Model of an ion on its third red and first blue sidebands with a Kerr term: lowest level of a sector

A doublet (σz = ±1, σ₊ = σ₋† = |↑⟩⟨↓|) couples to an untruncated oscillator a. In units of a's quantum,
H = a†a + 0.25σz + 0.25a†²a² + 0.15(a³σ₊ + a†³σ₋) + 0.4(a†σ₊ + aσ₋).
Enclose the lowest energy E among the states that H connects to |0,↓⟩ (no quanta).

Bounds, which may include a small safety margin, are rounded outwards (lower ones down, upper ones up). Gaps, misses and percentage errors come from the printed numbers.

a³σ₊ annihilates |0,↓⟩, and a†σ₊ and a†³σ₋ alternately generate |0,↓⟩, |1,↑⟩, |4,↓⟩, |5,↑⟩, |8,↓⟩, …. In this chain d(n) = ⟨n|H|n⟩ and β(n) = ⟨n−1|H|n⟩², counting sites from 0.
|4j,↓⟩: d(2j) = 4j − 0.25 + 0.25(4j)(4j−1) = 4j² + 3j − 0.25, β(2j) = 0.0225(4j)(4j−1)(4j−2).
|4j+1,↑⟩: d(2j+1) = (4j+1) + 0.25 + 0.25(4j+1)(4j) = 4j² + 5j + 1.25, β(2j+1) = 0.16(4j+1).
Thus d = −0.25, 1.25, 6.75, 10.25, 21.75, 27.25, 44.75, 52.25, … and β = 0, 0.16, 0.54, 0.8, 7.56, 1.44, 29.7, 2.08, ….

For any weight q > 0, a link can lower the energy by at most qψ(n)² + (β/q)ψ(n−1)², by a completed square. So H ≥ diag R, with R(n) = d(n) − q(n) − β(n+1)/q(n+1) and q(0) = 0. The weights q(2j) = 0.2(4j)(4j−1) and q(2j+1) = 1.25(4j+1) give
R(2j) = 4j² + 3j − 0.25 − 0.2(4j)(4j−1) − 0.128 = 0.8j² + 3.8j − 0.378,
R(2j+1) = 4j² + 5j + 1.25 − 1.25(4j+1) − 0.1125(4j+2) = 4j² − 0.45j − 0.225.
So R = −0.378, −0.225, 4.222, 3.325, 10.422, … and E ≥ R(0) = −0.378.

Now keep sites 0 to 3 exact. For the tail, q(2j) = 0.25(4j)(4j−1) and q(2j+1) = 2(4j+1) give
R(2j) = 4j² + 3j − 0.25 − 0.25(4j)(4j−1) − 0.08 = 4j − 0.33,
R(2j+1) = 4j² + 5j + 1.25 − 2(4j+1) − 0.09(4j+2) = 4j² − 3.36j − 0.93.
Beyond site 3, R(n) ≥ R(4) = 7.67 ≥ x = −0.3549, so there the pivots of H − x, eliminated inwards by p(n) = d(n) − x − β(n+1)/p(n+1), are at least q(n). From q(4) = 14, rounding down:
p(3): 10.6049 − 7.56/14 → 10.0649
p(2): 7.1049 − 0.8/10.0649 → 7.0254
p(1): 1.6049 − 0.54/7.0254 → 1.528
p(0): 0.1049 − 0.16/1.528 → 0.0001
All are positive, so E ≥ −0.3549. The state ψ = (200, −52, 5) has Σψ² = 42729 and Σdψ² = −10000 + 3380 + 168.75 = −6451.25, and the links subtract 2(10400√0.16 + 260√0.54) ≥ 8702.1, so ⟨H⟩ ≤ (−6451.25 − 8702.1)/42729 ≤ −0.3546.

The coupling lowers the level by S = d(0) − E ≈ 0.105. Each row is a separate certificate, whose pivots keep more digits than the worked ones.
last site kept | lower (pivots) | upper (chain cut there) | gap/S | time
1 | −0.362 | −0.349 | 0.12 | 5 ms
2 | −0.354723 | −0.354666 | 5.4e-4 | 4 ms
3 | −0.3547220 | −0.3547190 | 2.9e-5 | 3 ms
4 | −0.3547208315 | −0.3547208248 | 6.4e-8 | 3 ms

The bound −0.378 misses by 22% of S, of which 56% is ⟨R⟩ − R(0) and 44% the dropped squares. Uncertified, ⟨a†a⟩ ≈ 0.0669 and ⟨σz⟩ ≈ −0.872.

Second-order perturbation theory about site 0 gives −0.25 − 0.16/1.5 ≈ −0.356667, which is too low by 1.9% of S. Fourth order adds (0.16/1.5²)(0.16/1.5 − 0.54/7) ≈ 0.002099, and the sum, −0.354568, is too high by 0.15% of S.

With the couplings scaled by λ, new round weights, and the miss and S taken from each row's upper bound:
λ | bound from the least R | E | its miss/S
0.25 | −0.25800 | [−0.25666, −0.25665] | 20%
0.5 | −0.28200 | [−0.27654, −0.27653] | 21%
1.5 | −0.5380 | [−0.4810, −0.4809] | 25%
2 | −0.762 | [−0.652, −0.651] | 28%
3 | −1.570 | [−1.114, −1.113] | 53%